Energy bounds for the spin-½ XX chain with bonds from the substitution A → AB, B → BABA

An infinite chain has spins Sₙ of length ½ (ħ = 1). A bond of type A adds SˣₙSˣₙ₊₁ + SʸₙSʸₙ₊₁ to H, and one of type B adds 0.25 (SˣₙSˣₙ₊₁ + SʸₙSʸₙ₊₁). The letters are those of the infinite word that A → AB, B → BABA generates. Bound the ground-state energy per site, e.

Bounds are rounded outwards (lower ones down, upper ones up). Gaps come from the printed bounds.

The word begins ABBABABABAABBABAABBABAAB. The letter counts transform by [[1, 2], [1, 2]], with leading eigenvalue 3, so A and B have frequencies 1/2 and 1/2. Counting longer words in the substituted ones gives theirs likewise. Share each term equally among the windows of three spins that hold it. H is the sum of the windows' operators, so e is at least the mean of their lowest levels.

bonds | frequency | operator | lowest level
AA | 1/8 | 0.5 (Sˣ₁Sˣ₂ + Sʸ₁Sʸ₂) + 0.5 (Sˣ₂Sˣ₃ + Sʸ₂Sʸ₃) | −√2/4 ≈ −0.3536
AB | 3/8 | 0.5 (Sˣ₁Sˣ₂ + Sʸ₁Sʸ₂) + 0.125 (Sˣ₂Sˣ₃ + Sʸ₂Sʸ₃) | −√17/16 ≈ −0.2577
BA | 3/8 | 0.125 (Sˣ₁Sˣ₂ + Sʸ₁Sʸ₂) + 0.5 (Sˣ₂Sˣ₃ + Sʸ₂Sʸ₃) | −√17/16 ≈ −0.2577
BB | 1/8 | 0.125 (Sˣ₁Sˣ₂ + Sʸ₁Sʸ₂) + 0.125 (Sˣ₂Sˣ₃ + Sʸ₂Sʸ₃) | −√2/16 ≈ −0.0884

So e ≥ −0.2486.

On four spins equal shares give −0.2504. Shares may depend on the word, if they still add up along the chain. These optimized and rounded ones do better:

bonds | frequency | operator | lowest level
AAB | 1/8 | 0.4 (Sˣ₁Sˣ₂ + Sʸ₁Sʸ₂) + 0.5 (Sˣ₂Sˣ₃ + Sʸ₂Sʸ₃) + 0.05 (Sˣ₃Sˣ₄ + Sʸ₃Sʸ₄) | −√181/40 ≈ −0.3363
ABA | 1/4 | 0.1 (Sˣ₁Sˣ₂ + Sʸ₁Sʸ₂) + 0.1 (Sˣ₂Sˣ₃ + Sʸ₂Sʸ₃) + 0.1 (Sˣ₃Sˣ₄ + Sʸ₃Sʸ₄) | −√5/20 ≈ −0.1118
ABB | 1/8 | 0.1 (Sˣ₁Sˣ₂ + Sʸ₁Sʸ₂) + 0.2 (Sˣ₂Sˣ₃ + Sʸ₂Sʸ₃) + 0.05 (Sˣ₃Sˣ₄ + Sʸ₃Sʸ₄) | −0.125
BAA | 1/8 | 0.1 (Sˣ₁Sˣ₂ + Sʸ₁Sʸ₂) + 0.5 (Sˣ₂Sˣ₃ + Sʸ₂Sʸ₃) + 0.4 (Sˣ₃Sˣ₄ + Sʸ₃Sʸ₄) | −√2/4 ≈ −0.3536
BAB | 1/4 | 0.1 (Sˣ₁Sˣ₂ + Sʸ₁Sʸ₂) + 0.8 (Sˣ₂Sˣ₃ + Sʸ₂Sʸ₃) + 0.05 (Sˣ₃Sˣ₄ + Sʸ₃Sʸ₄) | −√265/40 ≈ −0.4070
BBA | 1/8 | 0.1 (Sˣ₂Sˣ₃ + Sʸ₂Sʸ₃) + 0.1 (Sˣ₃Sˣ₄ + Sʸ₃Sʸ₄) | −√2/20 ≈ −0.0707

So e ≥ −0.2404.

On five spins equal shares give −0.2400. These optimized and rounded ones do better:

bonds | frequency | operator | lowest level
AABA | 1/24 | 0.1 (Sˣ₁Sˣ₂ + Sʸ₁Sʸ₂) + 0.1 (Sˣ₂Sˣ₃ + Sʸ₂Sʸ₃) + 0.02 (Sˣ₃Sˣ₄ + Sʸ₃Sʸ₄) + 0.02 (Sˣ₄Sˣ₅ + Sʸ₄Sʸ₅) | −0.0833
AABB | 1/12 | 0.1 (Sˣ₁Sˣ₂ + Sʸ₁Sʸ₂) + 0.16 (Sˣ₂Sˣ₃ + Sʸ₂Sʸ₃) + 0.12 (Sˣ₃Sˣ₄ + Sʸ₃Sʸ₄) + 0.01 (Sˣ₄Sˣ₅ + Sʸ₄Sʸ₅) | −0.1364
ABAA | 1/8 | 0.06 (Sˣ₁Sˣ₂ + Sʸ₁Sʸ₂) + 0.06 (Sˣ₂Sˣ₃ + Sʸ₂Sʸ₃) + 0.26 (Sˣ₃Sˣ₄ + Sʸ₃Sʸ₄) + 0.22 (Sˣ₄Sˣ₅ + Sʸ₄Sʸ₅) | −0.2073
ABAB | 1/8 | 0.06 (Sˣ₁Sˣ₂ + Sʸ₁Sʸ₂) + 0.08 (Sˣ₂Sˣ₃ + Sʸ₂Sʸ₃) + 0.68 (Sˣ₃Sˣ₄ + Sʸ₃Sʸ₄) + 0.09 (Sˣ₄Sˣ₅ + Sʸ₄Sʸ₅) | −0.3755
ABBA | 1/8 | 0 | 0
BAAB | 1/8 | 0.06 (Sˣ₁Sˣ₂ + Sʸ₁Sʸ₂) + 0.62 (Sˣ₂Sˣ₃ + Sʸ₂Sʸ₃) + 0.62 (Sˣ₃Sˣ₄ + Sʸ₃Sʸ₄) + 0.11 (Sˣ₄Sˣ₅ + Sʸ₄Sʸ₅) | −0.4849
BABA | 5/24 | 0.04 (Sˣ₁Sˣ₂ + Sʸ₁Sʸ₂) + 0.24 (Sˣ₂Sˣ₃ + Sʸ₂Sʸ₃) + 0.04 (Sˣ₃Sˣ₄ + Sʸ₃Sʸ₄) + 0.02 (Sˣ₄Sˣ₅ + Sʸ₄Sʸ₅) | −0.1336
BABB | 1/24 | 0.04 (Sˣ₁Sˣ₂ + Sʸ₁Sʸ₂) + 0.3 (Sˣ₂Sˣ₃ + Sʸ₂Sʸ₃) + 0.14 (Sˣ₃Sˣ₄ + Sʸ₃Sʸ₄) + 0.01 (Sˣ₄Sˣ₅ + Sʸ₄Sʸ₅) | −0.1761
BBAB | 1/8 | 0.02 (Sˣ₁Sˣ₂ + Sʸ₁Sʸ₂) + 0.2 (Sˣ₂Sˣ₃ + Sʸ₂Sʸ₃) + 0.7 (Sˣ₃Sˣ₄ + Sʸ₃Sʸ₄) + 0.09 (Sˣ₄Sˣ₅ + Sʸ₄Sʸ₅) | −0.3822

So e ≥ −0.2313.

From above, cut the chain into blocks in symmetrized ground states, so that cut bonds average to zero. For example, open blocks have ground energies −0.500 for A, −0.125 for B, −0.800 for AAB, −1.008 for ABA, −0.637 for ABB and −0.559 for BAB. Optimized cuts give e ≤ −0.197 for blocks of up to 2 spins, −0.2220 for 4, −0.2247 for 6, −0.2253 for 8, −0.2256 for 10, −0.22579 for 12 and −0.2259 for 14. With up to six, the main blocks are AABBA (42% of the spins), ABABA (25%) and AABAB (25%). After 6 substitutions A and B become blocks of 486 and 972 spins that tile the chain with the frequencies of A and B. On them, matrix-product states of bond dimension 16 have energies of at most −109.95 and −220.34, so the mean energy over the mean length gives e ≤ −0.2265.

In the optimized lower bounds below, each window may pass to the next any operator on their common spins, which can beat the shares printed above. A gap is the distance to −0.2265, as a fraction of |e| ≈ 0.2265.

spins | words | equal shares | gap | optimized | gap | time
3 | 4 | −0.2486 | 9.8% | −0.2486 | 9.8% | 0.3 s
4 | 6 | −0.2504 | 11% | −0.240 | 6.0% | 0.5 s
5 | 9 | −0.2400 | 6.0% | −0.2309 | 1.9% | 2 s
6 | 12 | −0.240 | 6.0% | −0.2291 | 1.1% | 4 s

Hence −0.2291 ≤ e ≤ −0.2265. The lower bound comes from the optimized windows of six spins in this table, by a separate certificate that is not printed.